Two electrons in a box with a barrier, in one dimension

Two electrons (ħ = m = 1) move in the continuum between hard walls at x = ±8, in the potential v(x) = 2χ[−0.25, 0.25], where χ is 1 on its interval and 0 elsewhere. They have the softened Coulomb repulsion w(r) = 1/√(r² + 0.0625). E is the lowest singlet, and E′ the lowest triplet.

Bounds, including those on w, one-electron levels and Onsager's cost, are rounded outwards (lower ones down, upper ones up). Tabulated gaps come from the printed numbers.

The lowest one-electron levels are:
orbital | free wavenumber | energy to first order in v | certified at least
1 | (1/16)π | 0.019 + 0.125 | 0.063
2 | (1/8)π | 0.077 + 0.0004 | 0.077
3 | (3/16)π | 0.173 + 0.124 | 0.257
4 | (1/4)π | 0.308 + 0.002 | 0.309
Dropping w gives E ≥ 2 × 0.063 = 0.126, and w ≥ w(16) ≥ 0.062 raises that to 0.188.

Onsager: w is positive definite, so the two electrons with countercharges 0.2 and 0.2 at −4.25 and 4.25 have energy ≥ 0, self-terms included. In place of their repulsion, v gains 0.2w(|x + 4.25|) + 0.2w(|x − 4.25|), at a cost of ½(2 + 0.2² + 0.2²)w(0) + 0.04w(8.5) ≤ 4.165. The new levels give E ≥ 2 × 0.279 − 4.165 = −3.607, worse than dropping w.

A preliminary trial state gives E ≤ 0.28. Bazley's inequality w ≥ P[P(w + c)⁻¹P]⁻¹P − c holds for any projection P and shift c > 0. If P keeps the orbital products with energy under the cutoff 0.28 + c, all others stay at or above 0.28, and a finite matrix gives the bound. For the orbitals (1,1) alone, ⟨w⟩ ≈ 0.594 would become 1/2.054 − 0.2 ≈ 0.287 at c = 0.2. The cutoff 0.48 keeps seven singlets and gives 0.276. The final trial state's main configurations in the first eight orbitals have these uncertified weights.
orbitals | energy | in that matrix's lowest state | in the final trial state
(1,1) | 2 × 0.063 = 0.126 | 0.4897 | 0.4890
(2,2) | 2 × 0.077 = 0.154 | 0.4682 | 0.4683
(1,3) | 0.063 + 0.257 = 0.320 | 0.0352 | 0.0355
(2,4) | 0.077 + 0.309 = 0.386 | 0.0069 | 0.0071
all others | – | under 0.0005 | 0.0001

Rayleigh–Ritz gives upper bounds, and gaps are relative to w's effect, 0.151.
c | cutoff | states | lower | upper | gap | time
0.2 | 0.48 | 7 | 0.27660 | 0.27678 | 0.12% | 30 ms
1 | 1.28 | 21 | 0.276648 | 0.276671 | 0.015% | 40 ms
3 | 3.28 | 62 | 0.2766520 | 0.2766593 | 0.0048% | 40 ms
So 0.2766520 ≤ E ≤ 0.2766593. Even without w, the enclosures of the orbital energies would leave a gap of 2.0×10⁻⁵. The trial state has ⟨w⟩ ≈ 0.128 and largest natural occupations 1.047, 0.951, 0.002, under 0.001.

The same method encloses the other state.
state | bound without w | main orbitals and weight | lower | upper | minus E
lowest triplet | 0.140 | (1,2), 96% | 0.2766816 | 0.2766887 | [0.0000223, 0.0000367]

Other repulsions give:
w | E | E′ − E (≥ 0 by Lieb–Mattis)
0.1/√(r² + 0.0625) | [0.15343, 0.15346] | [0.00208, 0.00213]
0.25/√(r² + 0.0625) | [0.17614, 0.17616] | [0.00065, 0.00069]
0.5/√(r² + 0.0625) | [0.21096, 0.21098] | [0.00017, 0.00021]
1.5/√(r² + 0.0625) | [0.33910, 0.33912] | [0, 0.00002]